Two unequal rooms joined by one door

The hard box 0 < x < 15, 0 < y < 11 has a thin hard wall at x = 9, open for 3 < y < 5. Bound the lowest levels of the continuum −∇².

Bounds, including those on the lowest level's shift, are rounded outwards (lower ones down, upper ones up). Gaps, percentages and the shift come from the printed numbers.

Without the wall, the first levels are 346π²/27225 = 0.1254 and 709π²/27225 = 0.2570. With the door shut, the first is 202π²/9801 = 0.2034139. At energy E, the mode sin qy with q = mπ/11 has κ = √(q² − E), and with unit value at the wall and zero at both ends, its slope drops there by D = κ(coth 9κ + coth 6κ).

Weinstein's method lowers the levels by relaxing ψ = 0 on the wall to the single condition ∫gψ dy = 0. Take g = 1 on (0, 2.75), 9 on (2.75, 3), 12 on (5, 5.25) and 2 on (5.25, 11), so that G = ∫g sin qy dy = [1 + 8 cos(11q/4) − 9 cos(3q) + 12 cos(5q) − 10 cos(21q/4) − 2 cos(11q)]/q. At E = 0.197:

m | κ | D | G | G²/D ≤
1 | 0.339754i | −4.216 | 13.157 | −41.05
2 | 0.3595 | 0.7299 | −2.337 | 7.49
3 | 0.7329 | 1.466 | 2.399 | 3.93
4 | 1.0526 | 2.105 | 0.119 | 0.01
5 | 1.3573 | 2.715 | 3.813 | 5.36
6 | 1.655 | 3.310 | −2.043 | 1.27
7 | 1.9493 | 3.899 | −2.6416 | 1.79
8 | 2.2413 | 4.483 | −1.750 | 0.69
9 | 2.532 | 5.064 | 5.018 | 4.98
10 | 2.8213 | 5.643 | 3.762 | 2.51

The later terms add at most 11.91, for a total of at most −1.11. A negative total means that the constraint removes the one level below E, so λ₁ ≥ 0.197. From above, let ψ solve −∇²ψ = Eψ in each room. Across the door it is piecewise linear, with 0 at the ends and 5 at 3.5, 6 at 4 and 6 at 4.5. Its transform is F = [−10 sin(3q) + 8 sin(7q/2) + 2 sin(4q) + 12 sin(9q/2) − 12 sin(5q)]/q². At E = 0.201:

m | κ | D | F | F²D ≤
1 | 0.3455908i | −11.236 | 7.6974 | −665.7
2 | 0.3539 | 0.7193 | 6.121 | 27.0
3 | 0.73014 | 1.461 | −2.417 | 8.6
4 | 1.051 | 2.102 | −7.3837 | 114.6
5 | 1.356 | 2.712 | −3.444 | 32.2
6 | 1.654 | 3.308 | 3.655 | 44.2
7 | 1.9483 | 3.897 | 5.381 | 112.9
8 | 2.2404 | 4.481 | 0.943 | 4.0
9 | 2.531 | 5.062 | −3.264 | 54.0
10 | 2.8206 | 5.641 | −2.722 | 41.8

The later terms add at most 83.1, for a total of at most −143.3. This has the sign of ∫|∇ψ|² − Eψ², so λ₁ ≤ 0.201. With several functions of each kind the sums become matrices, whose negative eigenvalues count the levels. The first row below starts afresh, with a constant g on each piece of wall and a single hat function in each door, and later rows subdivide these, most finely near the wall's tips.

functions g, ψ | λ₁ | λ₂ | λ₃ | λ₄ | λ₁'s gap/shift | time
2, 1 | 0.1918 to 0.2009 | 0.316 to 0.347 | 0.4369 to 0.4464 | 0.513 to 0.558 | 255% | 0.2 s
8, 5 | 0.19938 to 0.20008 | 0.3418 to 0.3441 | 0.4444 to 0.4459 | 0.5499 to 0.5530 | 20% | 0.1 s
16, 9 | 0.19974 to 0.19990 | 0.3429 to 0.3435 | 0.4455 to 0.4457 | 0.5514 to 0.5522 | 4.5% | 0.2 s
32, 19 | 0.199823 to 0.199838 | 0.3432 to 0.3433 | 0.4456 to 0.4457 | 0.5517 to 0.5519 | 0.42% | 0.4 s

The shift of λ₁ from the shut room is 0.003575 to 0.003591, and the table divides by the first. That is 4.6% of what removing the wall would give, with 18% of it open.